Building the Kantorovich potential of five electrons on 10 sites of a simple cubic lattice

A finite lattice model has five electrons, at most one per site. The sites are A (0,0,0), B (1,0,0), C (2,0,0), D (1,1,0), E (2,0,1), F (1,1,1), G (2,1,1), H (2,0,2), J (1,1,2), K (2,1,2). The Coulomb pair energy 36/r is rounded to w = 36, 25, 21, 18, 16, 15, 13, 12 at squared distances r² = 1, 2, 3, 4, 5, 6, 8, 9. The mean occupations are ρ = A 0.8, B 0.4, C 0.4, D 0.8, E 0.2, F 0.8, G 0.4, H 0.2, J 0.6, K 0.4. A plan is a mixture of configurations (lists of occupied sites) with these means, and V is the least mean repulsion of any plan. No quantum state with these occupations has less.

The pair energies are
   B  C  D  E  F  G  H  J  K
A 36 18 25 16 21 15 13 15 12
B    36 36 25 25 21 16 16 15
C       25 36 21 25 18 15 16
D          21 36 25 15 18 16
E             25 36 36 21 25
F                36 21 36 25
G                   25 25 36
H                      25 36
J                         36

Given any potential u on the sites, call a configuration's repulsion minus its sum of u its net energy. If c is the lowest of the 252 net energies, averaging gives V ≥ c + Σ u_i ρ_i. Start from the Hartree potential Σ_{j≠i} w_ij ρ_j, rounded: u = A 84, B 124, C 102, D 108, E 118, F 119, G 121, H 99, J 101, K 103. The lowest is BDGHJ, with c = 222 − 124 − 108 − 121 − 99 − 101 = −331, so V ≥ −331 + 532.8 = 201.8.

If every lowest configuration has at most k electrons in a set S, but ρ(S) > k, raising u on S by δ gains δ(ρ(S) − k), until a fuller configuration ties. Each step scans many sets for an S with a large gain. It lists the configurations that are lowest, then one that ties with them soonest and its present net energy.
1. S = ADFJ has ρ = 3 but gets 2 from BDGHJ. ADEGJ has 3 there, at 217 − 84 − 108 − 118 − 121 − 101 = −315, so δ = 16. Now u = (100, 124, 102, 124, 118, 135, 121, 99, 117, 103), c = −363, V ≥ 217.8.
2. S = CFGK has ρ = 2 but gets 1 from ADEGJ, BDGHJ. ACDGJ has 2 there, at 206 − 100 − 102 − 124 − 121 − 117 = −358, so δ = 5. Now u = (100, 124, 107, 124, 118, 140, 126, 99, 117, 108), c = −368, V ≥ 222.8.
3. S = BCF has ρ = 1.6 but gets at most 1 from ACDGJ, ADEFK, ADEGJ, BDGHJ. ABEFK has 2 there, at 225 − 100 − 124 − 118 − 140 − 108 = −365, so δ = 3. Now u = (100, 127, 110, 124, 118, 143, 126, 99, 117, 108), c = −371, V ≥ 224.6.
4. S = AFHJ has ρ = 2.4 but gets at most 2 from ABEFK, ACDGJ, ADEFK, BDEFK, BDGHJ. ABEFJ has 3 there, at 236 − 100 − 127 − 118 − 143 − 117 = −369, so δ = 2. Now u = (102, 127, 110, 124, 118, 145, 126, 101, 119, 108), c = −375, V ≥ 225.4.
5. S = BCDF has ρ = 2.4 but gets 2 from ABEFJ, ABEFK, ACDGJ, ACFGJ, ADEFK, BDGHJ. ACDFK has 3 there, at 215 − 102 − 110 − 124 − 145 − 108 = −374, so δ = 1. Now u = (102, 128, 111, 125, 118, 146, 126, 101, 119, 108), c = −377, V ≥ 225.8.
6. S = ABDFG has ρ = 3.2 but gets 3 from ABEFJ, ABEFK, ACDFK, ACDGJ, ACFGJ, ADEFK, BDEFJ, BDGHJ. ABFGJ has 4 there, at 246 − 102 − 128 − 146 − 126 − 119 = −375, so δ = 2. Now u = (104, 130, 111, 127, 118, 148, 128, 101, 119, 108), c = −383, V ≥ 226.2.
7. S = ADFHJ has ρ = 3.2 but gets at most 3 from ABEFJ, ABEFK, ABFGJ, ACDFK, ACDGJ, ACFGJ, ADEFK, BDEFJ, BDGHJ. ADEFJ has 4 there, at 234 − 104 − 127 − 118 − 148 − 119 = −382, so δ = 1. Now u = (105, 130, 111, 128, 118, 149, 128, 102, 120, 108), c = −386, V ≥ 226.4.

The lowest configurations can now be mixed into ρ, and such a plan attains the bound:
probability | configuration | repulsion | sum of u
0.4 | ACDFK | 18 + 25 + 21 + 12 + 25 + 21 + 16 + 36 + 16 + 25 = 215 | 601
0.2 | ABFGJ | 36 + 21 + 15 + 15 + 25 + 21 + 16 + 36 + 36 + 25 = 246 | 632
0.2 | ADEFJ | 25 + 16 + 21 + 15 + 21 + 36 + 18 + 25 + 21 + 36 = 234 | 620
0.2 | BDGHJ | 36 + 21 + 16 + 16 + 25 + 15 + 18 + 25 + 25 + 25 = 222 | 608
Hence V = 0.4·215 + 0.2·246 + 0.2·234 + 0.2·222 = 226.4, which is 40 below the mean field, Σ_{i<j} w_ij ρ_i ρ_j = 266.4. Relative to that 40, the gap was 62% initially, 9.0% after step 2, 2.5% after step 4 and 0.50% after step 6.

An error in the potential leaves the bound valid, at this price:
change | a lowest configuration | change in c | change in Σ u_i ρ_i | loss
u_A + 5 | ABEFJ | −5 | 4 | 1
u_A − 5 | BDEFJ | 0 | −4 | 4
u_F + 5 | ABEFJ | −5 | 4 | 1
u_F − 5 | ACDGJ | 0 | −4 | 4
u_B + 5 | ABEFJ | −5 | 2 | 3
u_B − 5 | ACDFK | 0 | −2 | 2
u_G + 5 | ABFGJ | −5 | 2 | 3
u_G − 5 | ABEFJ | 0 | −2 | 2